An SU(N) antiferromagnet on a graph of six sites and seven bonds

Each site has one of N colours A, B, …, and Pᵢⱼ swaps two sites. Enclose the lowest eigenvalue E₀ of
  (a) H = P₁₂ + 2P₂₃ + 3P₂₄ + 3P₃₄ + 3P₃₅ + 3P₄₅ + 2P₄₆, with N = 4
  (b) H = 2P₁₂ + 2P₂₃ + 2P₂₄ + 2P₃₄ + P₃₅ + 2P₄₅ + 2P₄₆, with N = 3
  (c) H = 3P₁₂ + 4P₂₃ + 3P₂₄ + P₃₄ + 3P₃₅ + 4P₄₅ + 3P₄₆, with N = 3
  (d) H = P₁₂ + 3P₂₃ + 3P₂₄ + 3P₃₄ + 3P₃₅ + 3P₄₅ + P₄₆, with N = 3

Bounds are rounded outwards (lower ones down, upper ones up). Percentages come from the rounded numbers as printed.

(a) Each swap is ±1, so E₀ ≥ −17. A group of sites is classified by Young diagrams of at most N rows, written by their row lengths. The sum of the swaps of a new site with the group equals the content of the new box, its column minus its row (Jucys and Murphy). Too few colours forbid the lowest contents. The swaps of two new sites with a group add up to their two contents minus their own swap, which must be 1 if their boxes share a row and −1 if they share a column. Split H into the left sides of
  P₂₃ + P₂₄ + P₃₅ + P₄₅ ≥ −4: adding 2 and 5 to {3, 4} gives at least −2 − 3 + 1 from (1, 1), −1 + 0 − 1 from (2)
  2(P₂₄ + P₃₄ + P₄₅ + P₄₆) ≥ −6: site 4's box has content at least 1 − N = −3
  P₁₂ + P₂₃ + P₃₄ + 2P₃₅ ≥ −5
The shared terms add up: 1 + 1 = 2 for P₂₃; 1 + 2 = 3 for P₃₄, P₂₄, P₄₅; 2 + 1 = 3 for P₃₅. So E₀ ≥ −15.

For an upper bound, take the antisymmetric states of colours A on site 1; ABCD on sites 2, 3, 4 and 5; B on site 6. A swap is −1 within a group, and between groups its mean is the chance that the two colours agree. So ⟨H⟩ = 1/4 + 2·(−1) + 3·(−1) + 3·(−1) + 3·(−1) + 3·(−1) + 2·(1/4) = −53/4 = −13.25.

Hence −15 ≤ E₀ ≤ −13.25, a gap of 10% of the trial energy's depth below the spectrum's mean (at 17/4). Numerically (uncertified) E₀ ≈ −13.7961, so the lower bound has 69% of the slack.

(b) Each swap is ±1, so E₀ ≥ −13. Split H into the left sides of
  (1/2)(P₂₃ + P₂₄ + P₃₅ + P₄₅) ≥ −1: adding 2 and 5 to {3, 4} gives at least 1 − 2 − 1 from (1, 1), −1 + 0 − 1 from (2)
  P₁₂ + P₂₃ + P₂₄ ≥ −2: site 2's box has content at least −2
  (1/2)(P₂₃ + P₃₄ + P₃₅) ≥ −1: site 3's box has content at least −2
  P₃₄ + P₄₅ + P₄₆ ≥ −2: site 4's box has content at least −2
  (1/2)(P₂₄ + P₃₄ + P₄₅ + P₄₆) ≥ −1: site 4's box has content at least −2
  P₁₂ + (1/2)P₄₆ ≥ −3/2
Here 1 + 1 = 2 for P₁₂; 1/2 + 1 + 1/2 = 2 for P₄₆, P₂₃, P₂₄, P₄₅, P₃₄; 1/2 + 1/2 = 1 for P₃₅. So E₀ ≥ −17/2 = −8.5.

For an upper bound, take the antisymmetric states of colours ABC on sites 1, 2 and 3; ABC on sites 4, 5 and 6. So ⟨H⟩ = 2·(−1) + 2·(−1) + 2·(1/3) + 2·(1/3) + 1/3 + 2·(−1) + 2·(−1) = −19/3 ≤ −6.3333.

Hence −8.5 ≤ E₀ ≤ −6.3333, a gap of 20% of the trial energy's depth below the spectrum's mean (at 13/3). Numerically E₀ ≈ −7.1927, so the lower bound has 60% of the slack.

(c) Each swap is ±1, so E₀ ≥ −21. Split H into the left sides of
  3(P₂₃ + P₂₄ + P₃₅ + P₄₅) ≥ −6: adding 2 and 5 to {3, 4} gives at least 1 − 2 − 1 from (1, 1), −1 + 0 − 1 from (2)
  P₃₄ + P₄₅ + P₄₆ ≥ −2: site 4's box has content at least −2
  3P₁₂ + P₂₃ + 2P₄₆ ≥ −6
Here 1 + 3 = 4 for P₂₃; 2 + 1 = 3 for P₄₆; 3 + 1 = 4 for P₄₅. So E₀ ≥ −14.

For an upper bound, take the antisymmetric states of colours ABC on sites 1, 2 and 3; ABC on sites 4, 5 and 6. So ⟨H⟩ = 3·(−1) + 4·(−1) + 3·(1/3) + 1/3 + 3·(1/3) + 4·(−1) + 3·(−1) = −35/3 ≤ −11.6666.

Hence −14 ≤ E₀ ≤ −11.6666, a gap of 13% of the trial energy's depth below the spectrum's mean (at 7). Numerically E₀ ≈ −12.8961, so the upper bound has 53% of the slack.

(d) Each swap is ±1, so E₀ ≥ −17. Split H into the left sides of
  (3/2)(P₂₃ + P₂₄ + P₃₅ + P₄₅) ≥ −3: adding 2 and 5 to {3, 4} gives at least 1 − 2 − 1 from (1, 1), −1 + 0 − 1 from (2)
  (3/2)(P₂₃ + P₃₄ + P₃₅) ≥ −3: site 3's box has content at least −2
  (1/2)(P₂₄ + P₃₄ + P₄₅) ≥ −1: site 4's box has content at least −2
  P₂₄ + P₃₄ + P₄₅ + P₄₆ ≥ −2: site 4's box has content at least −2
  P₁₂ ≥ −1
Here 3/2 + 3/2 = 3 for P₂₃, P₃₅; 3/2 + 1/2 + 1 = 3 for P₂₄, P₄₅, P₃₄. So E₀ ≥ −10.

For an upper bound, take the antisymmetric states of colours AB on sites 1 and 2; ABC on sites 3, 4 and 5; B on site 6. So ⟨H⟩ = −1 + 3·(1/3) + 3·(1/3) + 3·(−1) + 3·(−1) + 3·(−1) + 1/3 = −23/3 ≤ −7.6666.

Hence −10 ≤ E₀ ≤ −7.6666, a gap of 18% of the trial energy's depth below the spectrum's mean (at 17/3). Numerically E₀ ≈ −9.3809, so the upper bound has 73% of the slack.